Error bounds on the π population of O4 in acrolein

Acrolein, C₃H₄O, is the planar all-trans zigzag CH₂–CH–CH–O, numbered 1 to 4 in that order. Its chain bonds lie in the yz plane at ±30° to +y, with the even atoms towards +z, and all its angles are 120°. It has C1–C2 = 1.34, C2–C3 = 1.48, C3–O4 = 1.22 and C–H = 1.09 Å. Ĥ is the Coulomb Hamiltonian of 4 π electrons (26 more are frozen) in 4 orbitals: π₁² π₂² of Hartree–Fock (RHF) in cc-pVDZ, and the 2 virtual π combinations closest to the STO-3G space. Its rounded integrals define a finite-basis problem, not the continuum one. Energies are in mEh, with totals counted from E(RHF) = −190.776 Eh. The Fock levels are π₁ −534 (50% on O4), π₂ −393 (43% on C1), π₃ 175 (34% on C1) and π₄ 351 (37% on C2). Percentages are uncertified weights of orbitals on atoms and, below, of vectors in excitations i → a of the RHF determinant (only the largest are listed).

ψ is the lowest of 20 ¹A′ states (in Cs), and A is the π population of O4, the number of electrons in its atomic orbital. Operators are projected on these states. Atomic orbitals are the valence STO-3G functions, projected on the active orbitals and Löwdin-orthogonalized. Enclose ⟨A⟩ in ψ from the means E, a and standard deviations σ, Δ of Ĥ, A in trial states φ: the normalized Møller–Plesset wavefunctions through a given order. A sharp floor under the second level may be used. Bounds are rounded outwards. Widths are taken from the printed bounds; other table entries, intermediate steps and diagnostics use unrounded values.

As an exception, ratios quoted in the text come from the printed numbers. Bounds on sin θ and the margin after ± are rounded up, and the worst-case cos θ down.

The one-electron matrix of A has the rounded eigenvalues 0 (×3), 1. Filling the unrounded ones from either end with 2 pairs gives A₋ = 0 ≤ A ≤ A₊ = 2. Shell by shell, RHF gives 2×0.5051 (π₁) + 2×0.1535 (π₂) ≈ 1.317. The determinant's Δ² = 2×0.339² (π₁ → π₃) + 2×0.240² (π₁ → π₄) + 2×0.187² (π₂ → π₃) + 2×0.132² (π₂ → π₄) ≈ 0.671², and its σ² = 208² is 20% π₁² → π₃², 19% π₁ π₂ → π₃ π₄ and 16% π₂² → π₃². The second ¹A′ level (21% π₁ → π₃), rounded down, is β = 319. A verified Cholesky factorization of Ĥ − β plus a rank-one term proves that only ψ lies below it (this step needs the whole matrix, and is not timed below).

Write ψ = φ cos θ + χ sin θ, with χ ⊥ φ. Any admixture of levels above β adds to the spread of φ's energy, so (Temple, Eckart) tan θ ≤ σ/(β − E), which for order 1 is 92.38/(319 + 43.0): at worst, sin θ = 0.2473 and cos θ = 0.9689. If B ⪰ 0 has mean b in φ, Cauchy–Schwarz gives ⟨B⟩ ≥ ⟨ψ|B|φ⟩²/b ≥ (b cos θ − Δ sin θ)²/b for a positive bracket (Weinhold). Here a = 1.310 and Δ = 0.6012. For B = A the bracket is 1.310×0.9689 − 0.6012×0.2473 = 1.121, so ⟨A⟩ ≥ 1.121²/1.310 ≈ 0.95. For B = 2 − A the bracket is 0.690×0.9689 − 0.6012×0.2473 = 0.520, so ⟨A⟩ ≤ 2 − 0.520²/0.690 ≈ 1.61. Without Δ, the bound a ± (A₊ − A₋) sin θ = 1.310 ± 0.495 is 1.5 times as wide.

The same steps for each trial state, with the milliseconds taken to find it, give:
φ | dimension | ms | E | σ | a | Δ | sin θ ≤ | lower | upper
RHF | 1 | <0.1 | 0.0 | 208 | 1.317 | 0.671 | 0.546 | 0.41 | 1.94
order 1 | 15 | <0.1 | −43.0 | 92.4 | 1.310 | 0.601 | 0.248 | 0.95 | 1.61
order 2 | 20 | 0.1 | −51.9 | 45.6 | 1.280 | 0.576 | 0.123 | 1.12 | 1.43
order 3 | 20 | 0.1 | −54.0 | 23.5 | 1.261 | 0.564 | 0.0629 | 1.18 | 1.34
order 4 | 20 | 0.2 | −54.5 | 12.1 | 1.250 | 0.558 | 0.0324 | 1.212 | 1.287
order 6 | 20 | 0.2 | −54.7 | 2.98 | 1.243 | 0.554 | 0.00797 | 1.234 | 1.252
order 8 | 20 | 0.3 | −54.7 | 0.656 | 1.2420 | 0.553 | 0.00176 | 1.2400 | 1.2440

The RHF value, 1.31711, is first excluded by order 4, and order 8 proves that correlation in this space lowers ⟨A⟩ by 0.0731 to 0.0772. The width at order 8 is 5.3% of 0.0750, the distance from RHF's 1.3171 to the uncertified true 1.2421.

Diagonalization (uncertified) gives E₀ = −54.66 and ⟨A⟩ = 1.24207, and locates the slack. For some of the trial states, the table compares the bound on sin θ that an exact E₀ would allow with the true value, and then shows what the error χ is made of and how much it changes ⟨A⟩:
φ | E − E₀ | Eckart's √((E − E₀)/(β − E₀)) | true sin θ | χ | unsigned cosine of χ and (A − a)φ | linear term, sin 2θ ⟨χ, Aφ⟩ | ⟨A⟩ − a
order 1 | 12 | 0.18 | 0.13 | 76% doubles | 0.43 | −0.068 | −0.068
order 2 | 2.8 | 0.087 | 0.066 | 62% doubles | 0.51 | −0.039 | −0.038
order 3 | 0.67 | 0.043 | 0.032 | 54% doubles | 0.52 | −0.019 | −0.018
order 4 | 0.16 | 0.021 | 0.015 | 52% doubles | 0.48 | −0.0080 | −0.0079
order 6 | 0.0087 | 0.0049 | 0.0034 | 56% doubles | 0.25 | −0.00093 | −0.00094

At order 2, the bound on sin θ is 1.9 times the truth: it allows for an error only 374 above E₀, while the root-mean-square excitation is 696.

With order 8's sin θ ≤ 0.00176, the same quantity at some other places is bounded too:
place | range | RHF | a | Δ | lower | upper
C1 | [0, 2] | 0.9308 | 0.9601 | 0.563 | 0.9581 | 0.9622
C2 | [0, 2] | 1.0084 | 0.9951 | 0.583 | 0.9930 | 0.9972
C3 | [0, 2] | 0.7437 | 0.8028 | 0.576 | 0.8007 | 0.8049

This proves the order C3 < C1 < C2 < O4.

Varying C2–C3, with new orbitals, order 8 gives:
C2–C3 | β − E | σ | sin θ ≤ | range | a | Δ | lower | upper
1.30 Å | 350 | 0.873 | 0.00250 | [0, 2] | 1.2540 | 0.551 | 1.2512 | 1.2568
1.48 Å | 374 | 0.656 | 0.00176 | [0, 2] | 1.2420 | 0.553 | 1.2400 | 1.2440
1.60 Å | 390 | 0.591 | 0.00152 | [0, 2] | 1.2375 | 0.553 | 1.2357 | 1.2392
1.80 Å | 415 | 0.556 | 0.00134 | [0, 2] | 1.2363 | 0.552 | 1.2348 | 1.2378

So ⟨A⟩ falls at each step up to 1.60 Å.